Free energy of the Ising antiferromagnet on a two-dimensional net with coordination 3

The infinite net has sites A, B, C and D in each cell (x,y). The bonds are A–C, A–D, A–D(−1,0), B–B(0,1), B–C, C–D and their translates, where a bare letter means cell 0. Each site has a spin + or −, and δᵢⱼ is 1 for equal spins and 0 otherwise. The Boltzmann weight has a factor (3/5)^δᵢⱼ for each bond. Up to a shift of the energy's zero, that is H = −ΣJσᵢσⱼ with βJ = −0.255. Z sums these weights on a box of N sites with free boundaries. Bound p = lim (ln Z)/N, which is −βf per site.

Bounds are rounded outwards (lower ones down, upper ones up). Gaps and percentages come from the printed numbers.

The best product state found is uniform. By Gibbs–Bogoliubov, p is at least any state's entropy plus its mean log weight, here ln 2 + (3/4) ln(3/5), so p ≥ 0.3100.

Order the sites by y, then x, then letter, and write the weight as a product of one factor W per site, which depends on that site and on a few earlier ones, its shield. Summing over the last site turns its W into a number R(shield), and so on backwards, so each site multiplies Z by between min R and max R. Moving a positive factor from some sites in one W to their translates in another leaves p unchanged, and can make R more even. Each site is numbered 0, and its shield 1, 2, … is the first k of its list, but always includes those before the semicolon, with which it interacts.
A: D(−1,0); B(0,−1), B(1,−1), B(2,−1), B(3,−1), B(−1,0), B(4,−1), B(−2,0)
B: B(0,−1); A, B(1,−1), B(−1,0), B(2,−1), B(−2,0), B(3,−1), B(−3,0)
C: B, A; B(1,−1), B(2,−1), B(3,−1), B(4,−1), B(5,−1), B(−1,0)
D: C, A; B(1,−1), B(2,−1), B(3,−1), B(4,−1), B, B(5,−1)
Shield states are listed up to reversing all spins.

With nothing moved, only the sites that interact with site 0 matter.
A: W = (3/5)^δ₀₁, and R = 3/5 + 1 = 8/5 always.
B: W = (3/5)^δ₀₁, and R = 3/5 + 1 = 8/5 always.
C: W = (3/5)^(δ₀₁ + δ₀₂), so R(++) = 9/25 + 1 = 34/25, R(+−) = 2×3/5 = 6/5.
D: W = (3/5)^(δ₀₁ + δ₀₂), so R(++) = 9/25 + 1 = 34/25, R(+−) = 2×3/5 = 6/5.
Hence 8/5 × 8/5 × 6/5 × 6/5 ≤ e^(4p) ≤ 8/5 × 8/5 × 34/25 × 34/25, and 0.326 ≤ p ≤ 0.389.

At k = 1, move factors from 1,2 of D to 0,2 of C.
A: W = (3/5)^δ₀₁, and R = 3/5 + 1 = 8/5 always.
B: W = (3/5)^δ₀₁, and R = 3/5 + 1 = 8/5 always.
C: W = (3/5)^(δ₀₁ + δ₀₂) · (8/7)^δ₀₂, so R(++) = 72/175 + 1 = 247/175, R(+−) = 3/5 + 24/35 = 9/7.
D: W = (3/5)^(δ₀₁ + δ₀₂) · (7/8)^δ₁₂, so R(++) = 63/200 + 7/8 = 119/100, R(+−) = 2×3/5 = 6/5.
Hence 8/5 × 8/5 × 9/7 × 119/100 ≤ e^(4p) ≤ 8/5 × 8/5 × 247/175 × 6/5, and 0.341 ≤ p ≤ 0.367.

At k = 2, move factors from 1,2 of B to 2,0 of A; 1,2 of C to 0,2 of B and 1,2 of D to 0,2 of C.
A: W = (3/5)^δ₀₁ · (41/42)^δ₀₂, so R(++) = 41/70 + 1 = 111/70, R(+−) = 3/5 + 41/42 = 331/210.
B: W = (3/5)^δ₀₁ · (42/41)^δ₁₂ · (11/10)^δ₀₂, so R(++) = 0.6761 + 1.0244 = 1.7005, R(+−) = 0.6000 + 1.1000 = 1.7000.
C: W = (3/5)^(δ₀₁ + δ₀₂) · (10/11)^δ₁₂ · (17/15)^δ₀₂, and R = 102/275 + 10/11 = 32/25 always.
D: W = (3/5)^(δ₀₁ + δ₀₂) · (15/17)^δ₁₂, and R = 27/85 + 15/17 = 6/5 always.
Hence, rounding outwards, 331/210 × 1.7000 × 32/25 × 6/5 ≤ e^(4p) ≤ 111/70 × 1.7005 × 32/25 × 6/5, and 0.3537 ≤ p ≤ 0.3553.

Next, arbitrary moved factors are optimized for each side separately, the lower one by a local search. The upper bound is then the Markov entropy decomposition, which replaces the entropy per site by that of a site given its shield. Gaps are relative to Δ = p − 0.3100, the gain over uniformly random states, which is 0.0445 at the midpoint of the best bounds.
k | shield states | p ≥ | p ≤ | gap/Δ | time
1 | 6 | 0.342 | 0.367 | 56% | 0.04 s
2 | 8 | 0.3537 | 0.3553 | 3.6% | 0.04 s
3 | 16 | 0.354458 | 0.354530 | 0.16% | 0.04 s
4 | 32 | 0.3544916 | 0.3544979 | 0.014% | 0.06 s
6 | 128 | 0.35449463 | 0.35449491 | 0.00063% | 0.08 s
8 | 512 | 0.354494763 | 0.354494777 | 3.1×10⁻⁵% | 0.3 s

The Bethe approximation, 0.3584, lies 8.8% of Δ above the best upper bound. At k = 8, the upper bound is 0.389 with nothing moved, no better with one-site factors, 0.354494787 with pairs, no better with triples and 0.354494777 with four-site factors, as with all factors.

The local distribution that attains the k = 8 upper bound has, uncertified, ⟨δᵢⱼ⟩ = 0.390, against 0.500 in the product state. With the weight (3/5)^(δᵢⱼ) changed to w^(δᵢⱼ), w = 100/167 gives p ≤ 0.353326844 and w = 1503/2500 gives p ≤ 0.355663793. As p is convex in ln w, with slope (3/2)⟨δᵢⱼ⟩, chords to p ≥ 0.354494763 prove 0.38969 ≤ ⟨δᵢⱼ⟩ ≤ 0.39007, averaged over bonds. For the entropy s = p − (3/2)⟨δᵢⱼ⟩ ln(3/5) that means 0.65309 ≤ s ≤ 0.65339, out of ln 2 = 0.693.